Two proposed lower bounds for masses 2, 1 and 4 and charges −1, −1/2 and 12

In the 3D continuum (ħ = 1), three particles with masses 2, 1 and 4 and charges −1, −1/2 and 12 have
H = p₁²/4 + p₂²/2 + p₃²/8 + 1/(2r₁₂) − 12/r₁₃ − 6/r₂₃.
E is the bottom of the spectrum at zero total momentum.
Test these claims.
(a) Particle 1 has at least −96, and screens particle 2's attraction from 6 to 11/2, so E ≥ −96 − 0.8·(11/2)²/2.
(b) Give each attracted particle half of p₃²/8, for reduced masses 1.6 and 8/9, and drop the repulsion: E ≥ −1.6·12²/2 − (8/9)·6²/2.

Final and intermediate bounds are rounded outwards (lower ones down, upper ones up), with their coefficients rounded in the safe direction and the masses around a fixed centre up. Gaps come from the printed bounds.

1. A trial state. Any state's mean energy bounds E from above. Put r₁₂ = x + y, r₁₃ = x + z, r₂₃ = y + z, with volume r₁₂r₁₃r₂₃ dx dy dz. For the weight exp(−αx − βy − γz), let Π = αβγ. In units of 1/Π³, the overlap (the integral of 1) is 2(α + β + γ)(αβ + αγ + βγ) − 4Π, and the integral of 1/r₁₂ is 2α²β² + (α + β + γ)Π. By parts, ψ = e^(−F) has ⟨p²⟩ = ⟨∇²F⟩/2. Take ψ = exp(−r₁₂/2 − 13r₁₃/2 − 3r₂₃/2).
ψ² has (α, β, γ) = (14, 4, 16), Π = 896 and overlap 2·34·344 − 4·896 = 19808. 1/r₁₂ gives 2·56² + 30464 = 36736, 1/r₁₃ gives 2·224² + 30464 = 130816 and 1/r₂₃ gives 2·64² + 30464 = 38656.
Then p₁² gives (1/2)·36736 + (13/2)·130816 = 868672, p₂² gives (1/2)·36736 + (3/2)·38656 = 76352 and p₃² gives (13/2)·130816 + (3/2)·38656 = 908288. The kinetic energy is (1/4)·868672 + (1/2)·76352 + (1/8)·908288 = 368880 and the net attraction is −(1/2)·36736 + 12·130816 + 6·38656 = 1783360.
Multiplying the exponents by λ gives ⟨H⟩ ≤ 18.62278λ² − 90.03231λ. At λ ≈ 2.417, E ≤ −90.03231²/(4·18.62278) ≤ −108.815.

2. A bound that holds. Since p₃² = (p₁ + p₂)² = 0.55p₁² − 11p₂²/9 + (20/9)(0.45p₁ + p₂)², the kinetic energy is at least that of masses 1.57 and 1.44 around a fixed centre. Without 1/(2r₁₂) the ground state is exp(−18.84r₁₃ − 8.64r₂₃), at −113.04 − 25.92 = −138.96, and the next level is 19.44 higher. The bare ground state has ⟨r₁₂⟩ = 3/37.68 + 3/17.28 − (3·18.84² + 7·18.84·8.64 + 3·8.64²)/(2·27.48³) ≤ 0.1948, so by Cauchy–Schwarz 1/(2r₁₂) is at least (1/2)/0.1948 times its projector. That lifts this one state and leaves the next level where it is.
E ≥ −138.96 + min((1/2)/0.1948, 19.44) ≥ −136.394.

3. The claims.
(a) comes to −108.1, and is false: the trial state lies at least 0.715 below it. By Newton's theorem 1/(2r₂₃) is the most that a spherical cloud can repel, so this is an upper bound.
(b) comes to −131.2, and is sound. The two atoms don't commute, but a sum of operators is at least the sum of their minima.

Result: −131.2 ≤ E ≤ −108.815. Relative to the trial state's total binding, 108.815, the gaps are 25.3% (Bazley) and 20.6% (claim (b)).